Two electrons in a tilted box with a barrier, in one dimension

Two electrons (ħ = m = 1) move in the continuum between hard walls at x = ±2, in the potential v(x) = 0.5x + 0.5χ[0.5, 1.5], where χ is 1 on its interval and 0 elsewhere. They have the softened Coulomb repulsion w(r) = 2/√(r² + 1). E is the lowest singlet, and E′ the lowest triplet.

Bounds, including those on w, one-electron levels and Onsager's cost, are rounded outwards (lower ones down, upper ones up). Tabulated gaps and the percentage recovered come from the printed numbers.

The lowest one-electron levels are:
orbital | free wavenumber | energy to first order in v | certified at least
1 | (1/4)π | 0.308 + 0.125 | 0.208
2 | (1/2)π | 1.234 + 0.205 | 1.468
3 | (3/4)π | 2.776 + 0.125 | 2.987
4 | π | 4.935 + 0.125 | 5.074
Dropping w gives E ≥ 2 × 0.208 = 0.416, and w ≥ w(4) ≥ 0.485 raises that to 0.901.

Onsager: w is positive definite, so the two electrons with countercharges 0.9 and 1 at −1 and 0 have energy ≥ 0, self-terms included. In place of their repulsion, v gains 0.9w(|x + 1|) + w(|x|), at a cost of ½(2 + 0.9² + 1²)w(0) + 0.9w(1) ≤ 5.083. The new levels give E ≥ 2 × 3.336 − 5.083 = 1.589, recovering 73% of w's effect (about 1.60).

A preliminary trial state gives E ≤ 2.02. Bazley's inequality w ≥ P[P(w + c)⁻¹P]⁻¹P − c holds for any projection P and shift c > 0. If P keeps the orbital products with energy under the cutoff 2.02 + c, all others stay at or above 2.02, and a finite matrix gives the bound. For the orbitals (1,1) alone, ⟨w⟩ ≈ 1.646 would become 1/0.43564 − 0.7 ≈ 1.595 at c = 0.7. The cutoff 2.72 keeps (1,1) and (1,2), where 1/(w + 0.7) ≈ [[0.436, −0.024], [−0.024, 0.445]]. From unrounded entries and orbital energies, H becomes [[2.020, 0.123], [0.123, 3.230]], which gives 2.007. The final trial state's main configurations in the first eight orbitals have these uncertified weights.
orbitals | energy | in that matrix's lowest state | in the final trial state
(1,1) | 2 × 0.208 = 0.416 | 0.9899 | 0.9745
(1,2) | 0.208 + 1.468 = 1.676 | 0.0101 | 0.0102
(2,2) | 2 × 1.468 = 2.936 | left out | 0.0095
(1,3) | 0.208 + 2.987 = 3.195 | left out | 0.0050
(2,3) | 1.468 + 2.987 = 4.455 | left out | 0.0004
(1,4) | 0.208 + 5.074 = 5.282 | left out | 0.0003
all others | – | under 0.0005 | 0.0001

Rayleigh–Ritz gives upper bounds, and gaps are relative to w's effect, 1.60.
c | cutoff | states | lower | upper | gap | time
0.7 | 2.72 | 2 | 2.007 | 2.055 | 3.0% | 50 ms
3 | 5.02 | 5 | 2.0169 | 2.0200 | 0.19% | 50 ms
10 | 12.02 | 14 | 2.017552 | 2.017598 | 0.0029% | 50 ms
30 | 32.02 | 39 | 2.0175625 | 2.0175650 | 0.00016% | 50 ms
So 2.0175625 ≤ E ≤ 2.0175650. Even without w, the enclosures of the orbital energies would leave a gap of 1.5×10⁻⁶. The trial state has ⟨w⟩ ≈ 1.55 and largest natural occupations 1.978, 0.021, under 0.001, under 0.001.

The same method encloses the other state.
state | bound without w | main orbitals and weight | lower | upper | minus E
lowest triplet | 1.676 | (1,2), 99% | 2.8507714 | 2.8507757 | [0.8332064, 0.8332132]

Other repulsions give:
w | E | E′ − E
0.2/√(r² + 1) | [0.58175, 0.58176] | [1.21611, 1.21613]
0.5/√(r² + 1) | [0.82651, 0.82652] | [1.15061, 1.15063]
1/√(r² + 1) | [1.23002, 1.23004] | [1.04251, 1.04254]
3/√(r² + 1) | [2.77279, 2.77281] | [0.63943, 0.63946]